# Decoupling the two spins with squares of Cholesky vectors: one C–S σ bond and one S–H σ bond of the cation C[SH+]C

The cation C₂H₇S⁺ (SMILES C[SH+]C, with its heavy atoms numbered from the left). Bond lengths in Å: C1–S 1.81; S–H7 1.36. We keep 4 electrons in 4 localized RHF/6-31G* orbitals, and freeze the other 30. Filled in the mean field: 1 = σ(S–H7), 2 = σ(C1–S). Empty: 3 = σ*(C1–S), 4 = σ*(S–H7). The exchange integrals (pq|pq) listed below are rounded up, to keep the repulsion positive.

H = Σ h_pq E_pq + ½ Σ (pq|rs) (E_pq E_rs − δ_qr E_ps), where E_pq = a†_p↑ a_q↑ + a†_p↓ a_q↓. It is defined by these rounded integrals, in millihartree, with h_pq = h_qp and (pq|rs) = (qp|rs) = (rs|pq). Any others are zero.
h11 = −2318, h22 = −2286, h33 = −1470, h44 = −1532, h12 = −143, h13 = 57, h14 = −86, h23 = 115, h24 = −59, h34 = 21
(11|11) = 640, (11|22) = 365, (11|33) = 334, (11|44) = 549, (22|22) = 620, (22|33) = 522, (22|44) = 349, (33|33) = 509, (33|44) = 321, (44|44) = 532
(12|12) = 16, (13|13) = 15, (14|14) = 134, (23|23) = 124, (24|24) = 15, (34|34) = 13
(11|12) = 20, (11|13) = −11, (11|14) = −33, (11|23) = −71, (11|24) = 26, (11|34) = −15, (22|12) = 19, (22|13) = −26, (22|14) = 66, (22|23) = 14, (22|24) = 12, (22|34) = −12, (33|12) = 8, (33|13) = −17, (33|14) = 56, (33|23) = 54, (33|24) = 3, (33|34) = −5, (44|12) = 8, (44|13) = −3, (44|14) = −58, (44|23) = −65, (44|24) = 16, (44|34) = −7
(12|13) = −13, (12|14) = 6, (12|23) = −6, (12|24) = 13, (12|34) = −11, (13|14) = −5, (13|23) = −4, (13|24) = −11, (13|34) = 11, (14|23) = −25, (14|24) = −5, (14|34) = 5, (23|24) = −4, (23|34) = −4, (24|34) = −13

Proved bounds are rounded outwards, and the gaps between them come from the printed numbers. Means, estimates and other approximate numbers below are rounded one at a time, so a list of them can miss its exact total in the last digit, and one that shows as zero may just be small. The bounds and gains that are used to compare choices come from unrounded coefficients, so a proof with rounded ones can differ from them. Choices that are combined are tuned again together, so their gains do not simply add.

The aim is to bound the lowest energy E of 4 electrons from below. Every level has a state with two electrons of each spin. One spin then has 6 states, against 36 for both together. So the plan is to pay for the repulsion between opposite spins with squares, and to solve what is left for each spin exactly.

## A trial state

H is small enough to diagonalize numerically, so we use the ground state and its energy to choose a short trial state, allowing up to seven configurations and 26 determinants in all. For an upper bound, mix these configurations, where |↑↓02⟩ means a†_1↑ a†_2↓ a†_4↑ a†_4↓ acting on the vacuum, and so on:
φ1 = |2200⟩
φ2 = |0202⟩
φ3 = |2020⟩
φ4 = |↑↑↓↓⟩ − 2|↑↓↑↓⟩ + |↑↓↓↑⟩ + |↓↑↑↓⟩ − 2|↓↑↓↑⟩ + |↓↓↑↑⟩
φ5 = |↑↓02⟩ − |↓↑02⟩
φ6 = |↑↓20⟩ − |↓↑20⟩
The determinant |2200⟩ has the energy −2·2318 − 2·2286 + 640 + 620 + 4·365 − 2·16 = −6520. By the Slater–Condon rules, the lower triangle of ⟨φi|H + 6520|φj⟩ is
φ1: 0
φ2: 134, 1402
φ3: 124, 0, 1399
φ4: −150, −84, −84, 17610
φ5: 10, −206, 0, 48, 2824
φ6: 8, 0, −206, 42, 26, 2878
Take ψ = 100 φ1 − 9 φ2 − 9 φ3 + φ4 − φ5 − φ6. Then ⟨ψ|H + 6520|ψ⟩ = −252327 and ⟨ψ|ψ⟩ = 10178, so E ≤ −6520 − 252327/10178 ≤ −6544.7.

## The repulsion between the spins

For one spin, let δn1 be the occupation of orbital 1 less its value in φ1, let T12 = a†_1 a_2 + a†_2 a_1, and so on, and let X_pq be δn_p for p = q and T_pq for p < q. Then
H = −1990 + H↑ + H↓ + C, with C = Σ (pq|rs) X_pq↑ X_rs↓.
Here H↑ has all the terms that act only on up electrons, along with the mean field of the down electrons in φ1, and likewise H↓. Eliminate δn4, since the δn add up to zero, and factorize C by Cholesky's method, each time taking the largest remaining diagonal element among the T that excite φ1. With the vectors rounded, and their weights lowered to keep the rest positive,
C = 132 L1↑ L1↓ + 118 L2↑ L2↓ + 14 L3↑ L3↓ + 6 L4↑ L4↓ + C′
L1 = T14 + 0.19 δn1 + 0.93 δn2 + 0.85 δn3 + 0.04 T12 − 0.04 T13 − 0.19 T23 − 0.04 T24 + 0.04 T34
L2 = T23 − 0.01 δn1 + 0.86 δn2 + 1.18 δn3 − 0.04 T12 − 0.04 T13 − 0.04 T24 − 0.03 T34
L3 = T13 − 0.48 δn1 − 0.96 δn2 − 0.27 δn3 − 0.89 T12 + 0.02 T14 − 0.02 T23 − 0.78 T24 + 0.76 T34
L4 = T24 + 0.94 δn1 − 0.91 δn2 − 0.97 δn3 + 0.54 T12 − 0.08 T13 + 0.08 T14 − 0.08 T23 − 0.76 T34
Exact elimination shows that the matrix of C′ is positive too, so C′ is a sum of more such terms.

## The plain squares

The square (L↑ + L↓)² shows that L↑ L↓ ≥ −½ L↑² − ½ L↓². Using this for every term cancels the repulsion within each spin too, and leaves each spin the one-electron operator
F = −2409 − 710.5 δn1 − 703.5 δn2 − 88.5 δn3 − 83 δn4 − 80 T12 − 2.5 T13 + 13.5 T14 − 20 T23 + 2 T24 − 22.5 T34
Its lowest eigenvalue, rounded down and checked in exact arithmetic, gives Onsager's bound, E ≥ −1990 − 2·2410 = −6810, which is about 265.3 below the upper bound. In φ1, each T_ia from a filled to an empty orbital has ⟨T_ia²⟩ = 1, so these squares have the mean Σ (ia|ia) = 15 + 134 + 124 + 15 = 288.

## Squares that nearly vanish

Let A be the anti-Hermitian partner of L, with a†_i a_a − a†_a a_i in place of each such T_ia, and no other terms. Then L + A annihilates φ1. For any w > 0 and any y,
w |L↑ + y A↑ + L↓/4w|² = ½ L↑ L↓ + w |L↑ + y A↑|² + L↓²/16w,
where |B|² = B†B, and the same square with the spins exchanged pays for the other half. The plain square has w = ¼ and y = 0. With y near 1, a larger w lowers φ1 less, but lowers the state that L excites more. Suppose that L has the weight K, and that the state excited by its first T lies Δ above φ1 in F. If nothing else mattered, the best values would be w = √(Δ² + K²)/4K and y = Δ/√(Δ² + K²), and would raise the bound by K + Δ − √(Δ² + K²).

That estimate takes each vector alone, and ignores all other states and terms. The last column is what each really adds to those above it, with every w and y tuned (computed, not proved).

| vector | K | Δ | estimated w | estimated gain | computed gain |
| --- | --- | --- | --- | --- | --- |
| L1 | 132 | 627.5 | 1.2 | 118.3 | 119.4 |
| L2 | 118 | 615 | 1.3 | 106.8 | 102.2 |
| L3 | 14 | 622 | 11.1 | 13.8 | 20.4 |
| L4 | 6 | 620.5 | 25.9 | 6.0 | 5.3 |

Treat L1, L2, L3 and L4, and keep the plain squares for the rest. Each spin is then left with the matrix F − Σ K (w |L + y A|² + L²/16w − ½ L²). Rounding can spoil the best w and y, so for a proof we tune them three times, with different safety margins, and keep the best rounded set.
Tuning gives (w, y) = (0.91, 0.97) for L1, (w, y) = (0.95, 1.01) for L2, (w, y) = (1.46, 1.02) for L3 and (w, y) = (1.65, 1.01) for L4. With one spin's occupations written in a row, the diagonal elements of its matrix are then about
1100: −2285, 1010: −2193, 0110: −2025, 1001: −2012, 0101: −2175, 0011: −2194
Its lowest eigenvector has a weight of about 0.98 on the mean field, and its lowest eigenvalue is at least −2286.3. So E ≥ −1990 − 2·2286.3 = −6562.6.

The lower bound is at most 17.9 below the upper bound. Evaluating each nonnegative part in ψ shows where that slack lies.

| part | slack |
| --- | --- |
| the squares for L1 | 2.6 |
| the squares for L2 | 2.8 |
| the squares for L3 | 2.3 |
| the squares for L4 | 0.8 |
| the plain squares for the rest of C | 5.4 |
| each spin's matrix, above its lowest eigenvalue | 3.9 |
| rounding of the total and of the rows above | 0.1 |

We also tried measuring each X in the squares from a new centre, found by a numerical search. A proof with the new centres raises the bound by only about 1.2, so keep the simpler one.

## Result

So −6562.6 ≤ E ≤ −6544.7 is proved for this Hamiltonian. The window is 17.9 millihartree wide, against the 24.7 by which the upper bound lies below the mean-field determinant. Diagonalizing in floating point gives E ≈ −6545.5, which isn't part of the proof.

# The same method for one C–O π bond and two lone pairs of formaldehyde oxide with its C–O2–O3 angle at 85°

Formaldehyde oxide (CH₂O₂, SMILES C=[O+][O-], with its heavy atoms numbered from the left), with its C–O2–O3 angle set to 85°. Bond lengths in Å: C–O2 1.25. We keep 6 electrons in 4 delocalized RHF/def2-SVP orbitals, named by their main parts, and freeze the other 18. Filled in the mean field: 1 = sp(O2), 2 = π(C–O2) + p(O3), 3 = π(C–O2) − p(O3). Empty: 4 = π*(C–O2). The exchange integrals (pq|pq) listed below are rounded up, to keep the repulsion positive.

H = Σ h_pq E_pq + ½ Σ (pq|rs) (E_pq E_rs − δ_qr E_ps), where E_pq = a†_p↑ a_q↑ + a†_p↓ a_q↓. It is defined by these rounded integrals, in units of 5 millihartree, with h_pq = h_qp and (pq|rs) = (qp|rs) = (rs|pq). Any others are zero.
h11 = −729, h22 = −636, h33 = −506, h44 = −447, h23 = −28, h24 = 94, h34 = 52
(11|11) = 182, (11|22) = 117, (11|33) = 75, (11|44) = 89, (22|22) = 114, (22|33) = 91, (22|44) = 92, (33|33) = 124, (33|44) = 70, (44|44) = 111
(12|12) = 12, (13|13) = 3, (14|14) = 8, (23|23) = 23, (24|24) = 22, (34|34) = 9
(11|23) = 23, (11|24) = −36, (11|34) = −16, (22|23) = 11, (22|24) = −21, (22|34) = −10, (33|23) = −23, (33|24) = −4, (33|34) = −10, (44|23) = 16, (44|24) = 2, (44|34) = 7
(12|13) = 5, (12|14) = −8, (13|14) = −4, (23|24) = −7, (23|34) = 2, (24|34) = 12

The aim is to bound the lowest energy E of 6 electrons from below. Every level has a state with three electrons of each spin. One spin then has 4 states, against 16 for both together.

## A trial state

H is small enough to diagonalize numerically, so we use the ground state and its energy to choose a short trial state, allowing up to seven configurations and 26 determinants in all. For an upper bound, mix these configurations, where |2↑↓2⟩ means a†_1↑ a†_1↓ a†_2↑ a†_3↓ a†_4↑ a†_4↓ acting on the vacuum, and so on:
φ1 = |2220⟩
φ2 = |2022⟩
φ3 = |2↑↓2⟩ − |2↓↑2⟩
φ4 = |2202⟩
φ5 = |2↑2↓⟩ − |2↓2↑⟩
φ6 = |0222⟩
The determinant |2220⟩ has the energy −2·729 − 2·636 − 2·506 + 182 + 114 + 124 + 4·117 + 4·75 + 4·91 − 2·12 − 2·3 − 2·23 = −2266. By the Slater–Condon rules, the lower triangle of ⟨φi|H + 2266|φj⟩ is
φ1: 0
φ2: 22, 215
φ3: −24, 20, 362
φ4: 9, 23, 88, 157
φ5: −2, 44, −50, −4, 218
φ6: 8, 12, −10, 3, 16, 341
Take ψ = 100 φ1 − 11 φ2 + 10 φ3 − 9 φ4 + 5 φ5 − 2 φ6. Then ⟨ψ|H + 2266|ψ⟩ = −60504 and ⟨ψ|ψ⟩ = 10456, so E ≤ −2266 − 60504/10456 ≤ −2271.78.

## The repulsion between the spins

For one spin, let δn1 be the occupation of orbital 1 less its value in φ1, let T12 = a†_1 a_2 + a†_2 a_1, and so on, and let X_pq be δn_p for p = q and T_pq for p < q. Then
H = −986 + H↑ + H↓ + C, with C = Σ (pq|rs) X_pq↑ X_rs↓.
Eliminate δn4, since the δn add up to zero, and factorize C by Cholesky's method, each time taking the largest remaining diagonal element among the T that excite φ1. With the vectors rounded, and their weights lowered to keep the rest positive,
C = 21.8 L1↑ L1↓ + 7.9 L2↑ L2↓ + 2.3 L3↑ L3↓ + C′
L1 = T24 − 1.73 δn1 − 1.05 δn2 − 0.27 δn3 − 0.32 T23 + 0.55 T34
L2 = T14 − T12 − 0.5 T13
L3 = T34 − 0.94 δn1 − 1.83 δn2 − 5.72 δn3 + 2.43 T23
Exact elimination shows that the matrix of C′ is positive too, so C′ is a sum of more such terms.

## The plain squares

The square (L↑ + L↓)² shows that L↑ L↓ ≥ −½ L↑² − ½ L↓². Using this for every term cancels the repulsion within each spin too, and leaves each spin the one-electron operator
F = −659.5 − 83.5 δn1 − 77.5 δn2 − 5.5 δn3 − 20 δn4 − 8.5 T23 − 15.5 T24 − 13 T34
Its lowest eigenvalue, rounded down and checked in exact arithmetic, gives Onsager's bound, E ≥ −986 − 2·681.64 = −2349.28, which is about 77.50 below the upper bound. In φ1, each T_ia from a filled to an empty orbital has ⟨T_ia²⟩ = 1, so these squares have the mean Σ (ia|ia) = 8 + 22 + 9 = 39.

## Squares that nearly vanish

The last column is what each really adds to those above it, with every w and y tuned (computed, not proved).

| vector | K | Δ | estimated w | estimated gain | computed gain |
| --- | --- | --- | --- | --- | --- |
| L1 | 21.8 | 57.5 | 0.7 | 17.81 | 1.15 |
| L2 | 7.9 | 63.5 | 2.0 | 7.41 | 4.75 |
| L3 | 2.3 | −14.5 | no room | no room | 1.18 |

Treat L2, and keep the plain squares for the rest.
Tuning gives (w, y) = (1.15, 1.95) for L2. With one spin's occupations written in a row, the diagonal elements of its matrix are then about
1110: −664.2, 1101: −675.4, 1011: −607.6, 0111: −678.5
Its lowest eigenvector has a weight of about 0.17 on the mean field, and its lowest eigenvalue is at least −678.9. So E ≥ −986 − 2·678.9 = −2343.8.

The lower bound is at most 72.02 below the upper bound.

| part | slack |
| --- | --- |
| the squares for L2 | 15.93 |
| the plain squares for the rest of C | 24.38 |
| each spin's matrix, above its lowest eigenvalue | 31.71 |

## Recentring

Each spin can now move away from the mean field without paying for the repulsion between the two spins' displacements. To make it pay, measure each X from a new centre x. Then
C = Σ (pq|rs) [(X↑ − x)_pq (X↓ − x)_rs + x_pq (X↑ + X↓ − x)_rs].
Treat the first term as before, with the same A, and give each spin its own linear term and half of the constant. The best centres are the means of the X in the lowest state, or mixture of states, that results.

In the present eigenvector, the largest means are about −0.82 for δn3, 0.83 for δn4 and 0.75 for T34. With every vector treated, and the centres tuned to suit, going back to the plain square would lose about 16.47 for L1 and 0.67 for L3 (computed, not proved). So treat L1 too. For that choice, a numerical search leads to the centres −0.02 for δn2, −0.22 for δn3, 0.24 for δn4, −0.13 for T23 and 0.06 for T34.
Tuning gives (w, y) = (0.35, 0.73) for L1 and (w, y) = (0.65, 1) for L2. With one spin's occupations written in a row, the diagonal elements of its matrix are then about
1110: −651.5, 1101: −647.6, 1011: −603.9, 0111: −602.6
Its lowest eigenvector has a weight of about 0.98 on the mean field, and its lowest eigenvalue is at least −651.54. So E ≥ −986 − 2·651.54 = −2289.08.

The lower bound is at most 17.30 below the upper bound.

| part | slack |
| --- | --- |
| the squares for L1 | 5.23 |
| the squares for L2 | 1.89 |
| the plain squares for the rest of C | 8.56 |
| each spin's matrix, above its lowest eigenvalue | 1.61 |
| rounding of the total and of the rows above | 0.01 |

## Result

So −2289.08 ≤ E ≤ −2271.78 is proved for this Hamiltonian. The window is 17.30 wide (about 87 millihartree), against the 5.78 by which the upper bound lies below the mean-field determinant. Diagonalizing in floating point gives E ≈ −2271.89, which isn't part of the proof.

# The same method for one C–O π bond and two lone pairs of formaldehyde oxide with its C–O2–O3 angle at 105°

Formaldehyde oxide (CH₂O₂, SMILES C=[O+][O-], with its heavy atoms numbered from the left), with its C–O2–O3 angle set to 105°. Bond lengths in Å: C–O2 1.25. We keep 6 electrons in 4 delocalized RHF/def2-SVP orbitals, named by their main parts, and freeze the other 18. Filled in the mean field: 1 = sp(O2), 2 = π(C–O2) + p(O3), 3 = π(C–O2) − p(O3). Empty: 4 = π*(C–O2). The exchange integrals (pq|pq) listed below are rounded up, to keep the repulsion positive.

H = Σ h_pq E_pq + ½ Σ (pq|rs) (E_pq E_rs − δ_qr E_ps), where E_pq = a†_p↑ a_q↑ + a†_p↓ a_q↓. It is defined by these rounded integrals, in units of 5 millihartree, with h_pq = h_qp and (pq|rs) = (qp|rs) = (rs|pq). Any others are zero.
h11 = −722, h22 = −632, h33 = −482, h44 = −455, h23 = −16, h24 = 101, h34 = 53
(11|11) = 183, (11|22) = 119, (11|33) = 71, (11|44) = 93, (22|22) = 115, (22|33) = 85, (22|44) = 95, (33|33) = 115, (33|44) = 73, (44|44) = 105
(12|12) = 11, (13|13) = 2, (14|14) = 8, (23|23) = 20, (24|24) = 24, (34|34) = 17
(11|23) = 16, (11|24) = −38, (11|34) = −12, (22|23) = 8, (22|24) = −24, (22|34) = −10, (33|23) = −21, (33|24) = 1, (33|34) = −18, (44|23) = 14, (44|24) = −4, (44|34) = 9
(12|13) = 4, (12|14) = −8, (13|14) = −3, (23|24) = −6, (23|34) = 11, (24|34) = 10

The aim is to bound the lowest energy E of 6 electrons from below. Every level has a state with three electrons of each spin. One spin then has 4 states, against 16 for both together.

## A trial state

H is small enough to diagonalize numerically, so we use the ground state and its energy to choose a short trial state, allowing up to seven configurations and 26 determinants in all. For an upper bound, mix these configurations, where |2↑↓2⟩ means a†_1↑ a†_1↓ a†_2↑ a†_3↓ a†_4↑ a†_4↓ acting on the vacuum, and so on:
φ1 = |2220⟩
φ2 = |2022⟩
φ3 = |2↑↓2⟩ − |2↓↑2⟩
φ4 = |2202⟩
φ5 = |22↑↓⟩ − |22↓↑⟩
φ6 = |0222⟩
The determinant |2220⟩ has the energy −2·722 − 2·632 − 2·482 + 183 + 115 + 115 + 4·119 + 4·71 + 4·85 − 2·11 − 2·2 − 2·20 = −2225. By the Slater–Condon rules, the lower triangle of ⟨φi|H + 2225|φj⟩ is
φ1: 0
φ2: 24, 204
φ3: −20, 18, 336
φ4: 17, 20, 76, 152
φ5: 0, 12, 32, 54, 112
φ6: 8, 11, −8, 2, 6, 312
Take ψ = 100 φ1 − 11 φ2 + 9 φ3 − 15 φ4 + 5 φ5 − 2 φ6. Then ⟨ψ|H + 2225|ψ⟩ = −76104 and ⟨ψ|ψ⟩ = 10562, so E ≤ −2225 − 76104/10562 ≤ −2232.20.

## The repulsion between the spins

For one spin, let δn1 be the occupation of orbital 1 less its value in φ1, let T12 = a†_1 a_2 + a†_2 a_1, and so on, and let X_pq be δn_p for p = q and T_pq for p < q. Then
H = −963 + H↑ + H↓ + C, with C = Σ (pq|rs) X_pq↑ X_rs↓.
Eliminate δn4, since the δn add up to zero, and factorize C by Cholesky's method, each time taking the largest remaining diagonal element among the T that excite φ1. With the vectors rounded, and their weights lowered to keep the rest positive,
C = 23.8 L1↑ L1↓ + 12.7 L2↑ L2↓ + 7.9 L3↑ L3↓ + C′
L1 = T24 − 1.42 δn1 − 0.83 δn2 + 0.21 δn3 − 0.25 T23 + 0.42 T34
L2 = T34 − 0.53 δn1 − 0.84 δn2 − 2.27 δn3 + 1.05 T23
L3 = T14 − T12 − 0.38 T13
Exact elimination shows that the matrix of C′ is positive too, so C′ is a sum of more such terms.

## The plain squares

The square (L↑ + L↓)² shows that L↑ L↓ ≥ −½ L↑² − ½ L↓². Using this for every term cancels the repulsion within each spin too, and leaves each spin the one-electron operator
F = −655.5 − 78 δn1 − 79 δn2 − 17 δn3 − 10 δn4 − 10.5 T23 − 8.5 T24 − 18 T34
Its lowest eigenvalue, rounded down and checked in exact arithmetic, gives Onsager's bound, E ≥ −963 − 2·670.34 = −2303.68, which is about 71.48 below the upper bound. In φ1, each T_ia from a filled to an empty orbital has ⟨T_ia²⟩ = 1, so these squares have the mean Σ (ia|ia) = 8 + 24 + 17 = 49.

## Squares that nearly vanish

The last column is what each really adds to those above it, with every w and y tuned (computed, not proved).

| vector | K | Δ | estimated w | estimated gain | computed gain |
| --- | --- | --- | --- | --- | --- |
| L1 | 23.8 | 69 | 0.8 | 19.81 | 7.36 |
| L2 | 12.7 | 7 | 0.3 | 5.20 | 4.23 |
| L3 | 7.9 | 68 | 2.2 | 7.44 | 4.71 |

Treat L1, L2 and L3, and keep the plain squares for the rest.
Tuning gives (w, y) = (0.3, 0.64) for L1, (w, y) = (0.25, 0.52) for L2 and (w, y) = (1.4, 1.5) for L3. With one spin's occupations written in a row, the diagonal elements of its matrix are then about
1110: −645.1, 1101: −655.9, 1011: −606.4, 0111: −662.0
Its lowest eigenvector has a weight of about 0.27 on the mean field, and its lowest eigenvalue is at least −662.21. So E ≥ −963 − 2·662.21 = −2287.42.

The lower bound is at most 55.22 below the upper bound.

| part | slack |
| --- | --- |
| the squares for L1 | 6.72 |
| the squares for L2 | 7.38 |
| the squares for L3 | 6.43 |
| the plain squares for the rest of C | 1.22 |
| each spin's matrix, above its lowest eigenvalue | 33.47 |

## Recentring

Each spin can now move away from the mean field without paying for the repulsion between the two spins' displacements. To make it pay, measure each X from a new centre x.

In the present eigenvector, the largest means are about −0.73 for δn3, 0.73 for δn4 and 0.88 for T34. A numerical search leads to the centres −0.02 for δn2, −0.19 for δn3, 0.21 for δn4, −0.11 for T23, 0.01 for T24 and 0.05 for T34.
Tuning gives (w, y) = (0.42, 0.81) for L1, (w, y) = (0.29, 0.63) for L2 and (w, y) = (0.82, 0.97) for L3. With one spin's occupations written in a row, the diagonal elements of its matrix are then about
1110: −641.7, 1101: −638.1, 1011: −606.8, 0111: −609.6
Its lowest eigenvector has a weight of about 1.00 on the mean field, and its lowest eigenvalue is at least −641.75. So E ≥ −963 − 2·641.75 = −2246.5.

The lower bound is at most 14.30 below the upper bound.

| part | slack |
| --- | --- |
| the squares for L1 | 3.29 |
| the squares for L2 | 7.40 |
| the squares for L3 | 1.54 |
| the plain squares for the rest of C | 1.47 |
| each spin's matrix, above its lowest eigenvalue | 0.61 |
| rounding of the total and of the rows above | −0.01 |

## Result

So −2246.50 ≤ E ≤ −2232.20 is proved for this Hamiltonian. The window is 14.30 wide (about 72 millihartree), against the 7.2 by which the upper bound lies below the mean-field determinant. Diagonalizing in floating point gives E ≈ −2232.32, which isn't part of the proof.

# The same method for one C–O π bond and two lone pairs of formaldehyde oxide with its C–O2–O3 angle at 180°

Formaldehyde oxide (CH₂O₂, SMILES C=[O+][O-], with its heavy atoms numbered from the left), with its C–O2–O3 angle set to 180°. It lies in the xy plane. Bond lengths in Å: C–O2 1.25. We keep 6 electrons in 4 delocalized RHF/def2-SVP orbitals, named by their main parts, and freeze the other 18. Filled in the mean field: 1 = πz(C–O2) + pz(O3), 2 = p(O2), 3 = πz(C–O2) − pz(O3). Empty: 4 = πz*(C–O2). The exchange integrals (pq|pq) listed below are rounded up, to keep the repulsion positive.

H = Σ h_pq E_pq + ½ Σ (pq|rs) (E_pq E_rs − δ_qr E_ps), where E_pq = a†_p↑ a_q↑ + a†_p↓ a_q↓. It is defined by these rounded integrals, in millihartree, with h_pq = h_qp and (pq|rs) = (qp|rs) = (rs|pq). Any others are zero.
h11 = −3099, h22 = −3334, h33 = −2386, h44 = −2324, h13 = −57, h14 = 518, h34 = 262
(11|11) = 552, (11|22) = 588, (11|33) = 418, (11|44) = 474, (22|22) = 806, (22|33) = 375, (22|44) = 495, (33|33) = 522, (33|44) = 375, (44|44) = 513
(12|12) = 26, (13|13) = 114, (14|14) = 120, (23|23) = 3, (24|24) = 15, (34|34) = 108
(11|13) = 29, (11|14) = −121, (11|34) = −52, (22|13) = 68, (22|14) = −174, (22|34) = −48, (33|13) = −100, (33|14) = 9, (33|34) = −96, (44|13) = 71, (44|14) = −41, (44|34) = 39
(12|23) = 8, (12|24) = −18, (13|14) = −29, (13|34) = 84, (14|34) = 44, (23|24) = −5

The aim is to bound the lowest energy E of 6 electrons from below. Every level has a state with three electrons of each spin. One spin then has 4 states, against 16 for both together.

## A trial state

H is small enough to diagonalize numerically, so we use the ground state and its energy to choose a short trial state, allowing up to seven configurations and 26 determinants in all. For an upper bound, mix these configurations, where |↑2↓2⟩ means a†_1↑ a†_2↑ a†_2↓ a†_3↓ a†_4↑ a†_4↓ acting on the vacuum, and so on:
φ1 = |2220⟩
φ2 = |2202⟩
φ3 = |↑2↓2⟩ − |↓2↑2⟩
φ4 = |0222⟩
φ5 = |22↑↓⟩ − |22↓↑⟩
The determinant |2220⟩ has the energy −2·3099 − 2·3334 − 2·2386 + 552 + 806 + 522 + 4·588 + 4·418 + 4·375 − 2·26 − 2·114 − 2·3 = −10520. By the Slater–Condon rules, the lower triangle of ⟨φi|H + 10520|φj⟩ is
φ1: 0
φ2: 108, 783
φ3: −88, 396, 1774
φ4: 120, 114, 138, 1001
φ5: 0, 270, 266, 58, 714
Take ψ = 100 φ1 − 17 φ2 + 9 φ3 − 11 φ4 + 4 φ5. Then ⟨ψ|H + 10520|ψ⟩ = −415610 and ⟨ψ|ψ⟩ = 10604, so E ≤ −10520 − 415610/10604 ≤ −10559.1.

## The repulsion between the spins

For one spin, let δn1 be the occupation of orbital 1 less its value in φ1, let T12 = a†_1 a_2 + a†_2 a_1, and so on, and let X_pq be δn_p for p = q and T_pq for p < q. Then
H = −4642 + H↑ + H↓ + C, with C = Σ (pq|rs) X_pq↑ X_rs↓.
Eliminate δn4, since the δn add up to zero, and factorize C by Cholesky's method, each time taking the largest remaining diagonal element among the T that excite φ1. With the vectors rounded, and their weights lowered to keep the rest positive,
C = 117 L1↑ L1↓ + 90 L2↑ L2↓ + 14 L3↑ L3↓ + C′
L1 = T14 − 0.67 δn1 − 1.11 δn2 + 0.42 δn3 − 0.24 T13 + 0.37 T34
L2 = T34 − 0.67 δn1 − 0.42 δn2 − 1.67 δn3 + 1.03 T13 + 0.01 T14
L3 = T24 − 1.2 T12 − 0.33 T23
Exact elimination shows that the matrix of C′ is positive too, so C′ is a sum of more such terms.

## The plain squares

The square (L↑ + L↓)² shows that L↑ L↓ ≥ −½ L↑² − ½ L↓². Using this for every term cancels the repulsion within each spin too, and leaves each spin the one-electron operator
F = −3060.5 − 389 δn1 − 221 δn2 − 129.5 δn3 − 14 δn4 − 53.5 T13 − 6 T14 − 84.5 T34
Its lowest eigenvalue, rounded down and checked in exact arithmetic, gives Onsager's bound, E ≥ −4642 − 2·3106.1 = −10854.2, which is about 295.1 below the upper bound. In φ1, each T_ia from a filled to an empty orbital has ⟨T_ia²⟩ = 1, so these squares have the mean Σ (ia|ia) = 120 + 15 + 108 = 243.

## Squares that nearly vanish

The last column is what each really adds to those above it, with every w and y tuned (computed, not proved).

| vector | K | Δ | estimated w | estimated gain | computed gain |
| --- | --- | --- | --- | --- | --- |
| L1 | 117 | 375 | 0.8 | 99.2 | 60.8 |
| L2 | 90 | 115.5 | 0.4 | 59.1 | 39.3 |
| L3 | 14 | 207 | 3.7 | 13.5 | 9.3 |

Treat L1, L2 and L3, and keep the plain squares for the rest.
Tuning gives (w, y) = (0.37, 0.84) for L1, (w, y) = (0.26, 0.71) for L2 and (w, y) = (2.2, 1.26) for L3. With one spin's occupations written in a row, the diagonal elements of its matrix are then about
1110: −2992, 1101: −3009, 1011: −3047, 0111: −2831
Its lowest eigenvector has a weight of about 0.42 on the mean field, and its lowest eigenvalue is at least −3051.4. So E ≥ −4642 − 2·3051.4 = −10744.8.

The lower bound is at most 185.7 below the upper bound.

| part | slack |
| --- | --- |
| the squares for L1 | 18.8 |
| the squares for L2 | 33.3 |
| the squares for L3 | 7.6 |
| the plain squares for the rest of C | 7.8 |
| each spin's matrix, above its lowest eigenvalue | 118.0 |
| rounding of the total and of the rows above | 0.2 |

## Recentring

Each spin can now move away from the mean field without paying for the repulsion between the two spins' displacements. To make it pay, measure each X from a new centre x.

In the present eigenvector, the largest means are about −0.57 for δn3, 0.58 for δn4 and 0.98 for T34. A numerical search leads to the centres −0.01 for δn1, −0.15 for δn3, 0.16 for δn4, −0.09 for T13, −0.01 for T14 and 0.07 for T34.
Tuning gives (w, y) = (0.46, 0.88) for L1, (w, y) = (0.32, 0.81) for L2 and (w, y) = (0.93, 1.07) for L3. With one spin's occupations written in a row, the diagonal elements of its matrix are then about
1110: −2986, 1101: −2969, 1011: −2917, 0111: −2826
Its lowest eigenvector has a weight of about 1.00 on the mean field, and its lowest eigenvalue is at least −2986.1. So E ≥ −4642 − 2·2986.1 = −10614.2.

The lower bound is at most 55.1 below the upper bound.

| part | slack |
| --- | --- |
| the squares for L1 | 13.7 |
| the squares for L2 | 27.1 |
| the squares for L3 | 3.3 |
| the plain squares for the rest of C | 7.9 |
| each spin's matrix, above its lowest eigenvalue | 3.0 |
| rounding of the total and of the rows above | 0.1 |

## Result

So −10614.2 ≤ E ≤ −10559.1 is proved for this Hamiltonian. The window is 55.1 millihartree wide, against the 39.1 by which the upper bound lies below the mean-field determinant. Diagonalizing in floating point gives E ≈ −10559.4, which isn't part of the proof.